Is the CCSD density matrix that of any state? InF at 3.4 Å, (8e, 7o)

The bond is stretched from 2.00 to 3.4 Å. H is the Coulomb Hamiltonian of 8 electrons in the 7 natural orbitals of a ¹A₁ CASSCF/def2-SVP (core potential on In) solution, with 11 inner orbitals (6 a₁, 1 a₂, 2 b₁, 2 b₂) kept full. This finite model is defined by its integrals in double precision, and its lower bounds say nothing about the continuum.

Orbitals (C2v labels; main atomic weights; outer means beyond the valence shells):
1 (a₁): F 2sσ
2 (b₁), 3 (b₂): F 2pπ
4 (a₁): σ on F; F 2p 86%, In 5p 11%
5 (a₁): partly outer F pσ
6 (b₁), 7 (b₂): outer F pπ

The determinant Φ with occupations |2222000⟩ lies at −288.4806 hartree. E is H's lowest singlet eigenvalue, in millihartree (mEh) from there, and −E will be called the correlation energy. Which positivity conditions do the CCSD moments break, and does that take the CCSD energy below E?

Energy bounds are rounded outwards (lower ones down, upper ones up), and the Hartree–Fock, MP2, CCSD and CCSD(T) energies towards E. The bounds' gaps, and the percentages that follow, come from the printed numbers.

⟨H⟩ is linear in the one- and two-electron density matrices (the moments), so its minimum under conditions that every state obeys is a lower bound, here certified in interval arithmetic. The minimizing moments are called the optimum. With annihilators a, occupations n = a†a and their total N, ⟨B†B⟩ ≥ 0 for any linear combination B of monomials aa (D), a†a† (Q) or a†a (G). For aaa (T1) or a†aa (T2), the three-electron terms cancel in ⟨B†B + BB†⟩ ≥ 0. The moments are spin-invariant, and obey the sum rules ⟨X(N − 8)⟩ = ⟨XS_z⟩ = 0 for X = 1 or a†a.

Full CI (142 ¹A₁ functions) gives a state Ψ with the leading weights |2222000⟩ 0.968, |2220200⟩ 0.0085, |2121110⟩ 0.0063, |2211101⟩ 0.0063, |2112011⟩ 0.0043, |2022020⟩ 0.0025. Ψ proves E ≤ −101.192 and is numerically exact, so a lower bound's gap to that is its own slack. MP2, CCSD (iterated from the CISD amplitudes) and CCSD(T) are floating-point values for the same H, on the restricted Hartree–Fock solution that Φ relaxes to. Its HOMO–LUMO gap is 1.15 hartree. In mEh from Φ, it lies at −0.146, MP2 at −103.431, CCSD at −100.351 and CCSD(T) at −100.796.

The CCSD moments are symmetrized matrix elements between its left (Λ) and right states. They obey the sum rules and give its energy, but since the two states differ, squares need not be positive. Like the optima, they are uncertified. In this selection, n with no arrow counts both spins, and S is an orbital's spin.
rounded mean of | Ψ | CCSD | DQG+T1+T2 | DQG
n₁ | 1.999 | 1.999 | 1.999 | 1.999
n₂, n₃ | 1.983 | 1.984 | 1.983 | 1.983
n₄ | 1.969 | 1.970 | 1.969 | 1.968
n₅ | 0.031 | 0.030 | 0.031 | 0.034
n₆, n₇ | 0.017 | 0.016 | 0.017 | 0.017
a†₅↑a†₅↓a₄↓a₄↑ | −0.092 | −0.092 | −0.092 | −0.099
a†₆↑a†₆↓a₂↓a₂↑ | −0.051 | −0.051 | −0.052 | −0.054
a†₅↑a†₅↓a₁↓a₁↑ | −0.010 | −0.010 | −0.010 | −0.010
S₄·S₅ | −0.009 | −0.009 | −0.009 | −0.009
S₂·S₆ | −0.008 | −0.008 | −0.008 | −0.008

An eigenvalue is the least value of a condition's mean square over B with coefficients of norm 1. For the CCSD moments:
condition | eigenvalue | its operator B
D | −0.00006 | 0.95 a₅↓a₅↑ − 0.21 a₆↓a₆↑ − 0.21 a₇↓a₇↑ + …
Q | −0.00007 | 0.99 a†₄↑a†₄↓ + …
G | −0.00006 | 0.98 a†₄↑a₅↓ + 0.14 a†₂↑a₆↓ + 0.14 a†₃↑a₇↓ + …
T1 | above −10⁻⁵ | –
T2 | −0.00008 | 0.37 n₄↑a₅↑ − 0.35 n₅↓a₅↑ − 0.29 n₆↑a₅↑ − 0.29 n₇↑a₅↑ + 0.27 a†₂↑a₆↑a₄↑ + …

CCSD violates D, for example on orbitals 2 [F 2pπ], 4 [σ on F], 5 [partly outer F pσ] and 6 [outer F pπ]. Take B₁ = a₄↑a₂↑ and B₂ = a₆↑a₅↑.
rounded mean of | Ψ | CCSD
B₁†B₁ = n₂↑n₄↑ | 0.977762 | 0.978149
B₂†B₂ = n₅↑n₆↑ | 0.001392 | 0.001126
B₁†B₂ = a†₂↑a†₄↑a₆↑a₅↑ | −0.034231 | −0.033570
In the last column the cross term's size exceeds the Cauchy–Schwarz limit √(0.978149×0.001126) = 0.033187. For B = B₁ + 27B₂, ⟨B†B⟩ = 0.978149 + 729×0.001126 − 54×0.033570 = −0.013777, against 0.144056 in Ψ.

CCSD violates Q, for example on orbitals 2 [F 2pπ], 4 [σ on F], 5 [partly outer F pσ] and 6 [outer F pπ]. Take B₁ = a†₅↑a†₆↑ and B₂ = a†₂↑a†₄↑.
rounded mean of | Ψ | CCSD
B₁†B₁ = (1−n₅↑)(1−n₆↑) = 1 − n₅↑ − n₆↑ + n₅↑n₆↑ | 0.97751 | 0.97790
B₂†B₂ = (1−n₂↑)(1−n₄↑) = 1 − n₂↑ − n₄↑ + n₂↑n₄↑ | 0.00138 | 0.00112
B₁†B₂ = a₆↑a₅↑a†₂↑a†₄↑ = a†₂↑a†₄↑a₆↑a₅↑ | −0.03423 | −0.03357
In the last column the cross term's size exceeds the Cauchy–Schwarz limit √(0.97790×0.00112) = 0.03309. For B = B₁ + 27B₂, ⟨B†B⟩ = 0.97790 + 729×0.00112 − 54×0.03357 = −0.01840, against 0.13511 in Ψ.

CCSD violates G, for example on orbitals 2 [F 2pπ], 4 [σ on F], 5 [partly outer F pσ] and 6 [outer F pπ]. Take B₁ = a†₆↑a₄↓, B₂ = a†₅↑a₂↓ and B₃ = a†₄↑a₆↓.
rounded mean of | Ψ | CCSD
B₁†B₁ = n₄↓(1−n₆↑) = n₄↓ − n₄↓n₆↑ | 0.97859 | 0.97898
B₂†B₂ = n₂↓(1−n₅↑) = n₂↓ − n₂↓n₅↑ | 0.97841 | 0.97881
B₃†B₃ = (1−n₄↑)n₆↓ = n₆↓ − n₄↑n₆↓ | 0.00222 | 0.00196
B₁†B₂ = a†₄↓a₆↑a†₅↑a₂↓ = −a†₄↓a†₅↑a₆↑a₂↓ | −0.00067 | −0.00067
B₁†B₃ = a†₄↓a₆↑a†₄↑a₆↓ = −a†₄↑a†₄↓a₆↓a₆↑ | 0.00550 | 0.00553
B₂†B₃ = a†₂↓a₅↑a†₄↑a₆↓ = a†₂↓a†₄↑a₆↓a₅↑ | −0.04454 | −0.04392
For B = B₁ − 5B₂ − 108B₃, the last column gives ⟨B†B⟩ = 0.97898 + 25×0.97881 + 11664×0.00196 + 10×0.00067 − 216×0.00553 − 1080×0.04392 = −0.31071, against 2.04842 in Ψ.

The lower bounds L are:
conditions | L | gap over −E | seconds
DQ | −590.920 | 484% | 0.1
DQG | −103.387 | 2.2% | 0.2
DQG+T1 | −102.941 | 1.7% | 0.4
DQG+T1+T2 | −101.410 | 0.22% | 1.4
Each comes with an identity ⟨H⟩ − L = a sum of squares, which holds for any moments that obey the sum rules. Split by condition, the certificates found give, in mEh:
certificate | moments | D | Q | G | T1 | T2 | rounding | ⟨H⟩ − L
DQ | Ψ | 173.481 | 316.247 | – | – | – | 0.000 | 489.728
DQ | CCSD | 173.610 | 316.959 | – | – | – | 0.000 | 490.569
DQG | Ψ | 0.216 | 0.281 | 1.698 | – | – | 0.000 | 2.195
DQG | CCSD | 0.174 | 0.272 | 2.590 | – | – | 0.000 | 3.036
DQG+T1 | Ψ | 0.040 | 0.112 | 1.308 | 0.288 | – | 0.001 | 1.749
DQG+T1 | CCSD | −0.012 | 0.118 | 2.221 | 0.262 | – | 0.001 | 2.590
DQG+T1+T2 | Ψ | 0.000 | 0.001 | 0.058 | 0.000 | 0.157 | 0.002 | 0.218
DQG+T1+T2 | CCSD | 0.000 | 0.015 | 0.266 | 0.000 | 0.778 | 0.000 | 1.059

CCSD is at least 0.841 mEh above E (about 0.83% of −E), although no state has its moments. CCSD(T) is at least 0.396 mEh above E (about 0.39% of −E). DQG already shows that MP2 is below E, and DQG+T1+T2 puts it at least 2.021 mEh below (about 2.0% of −E).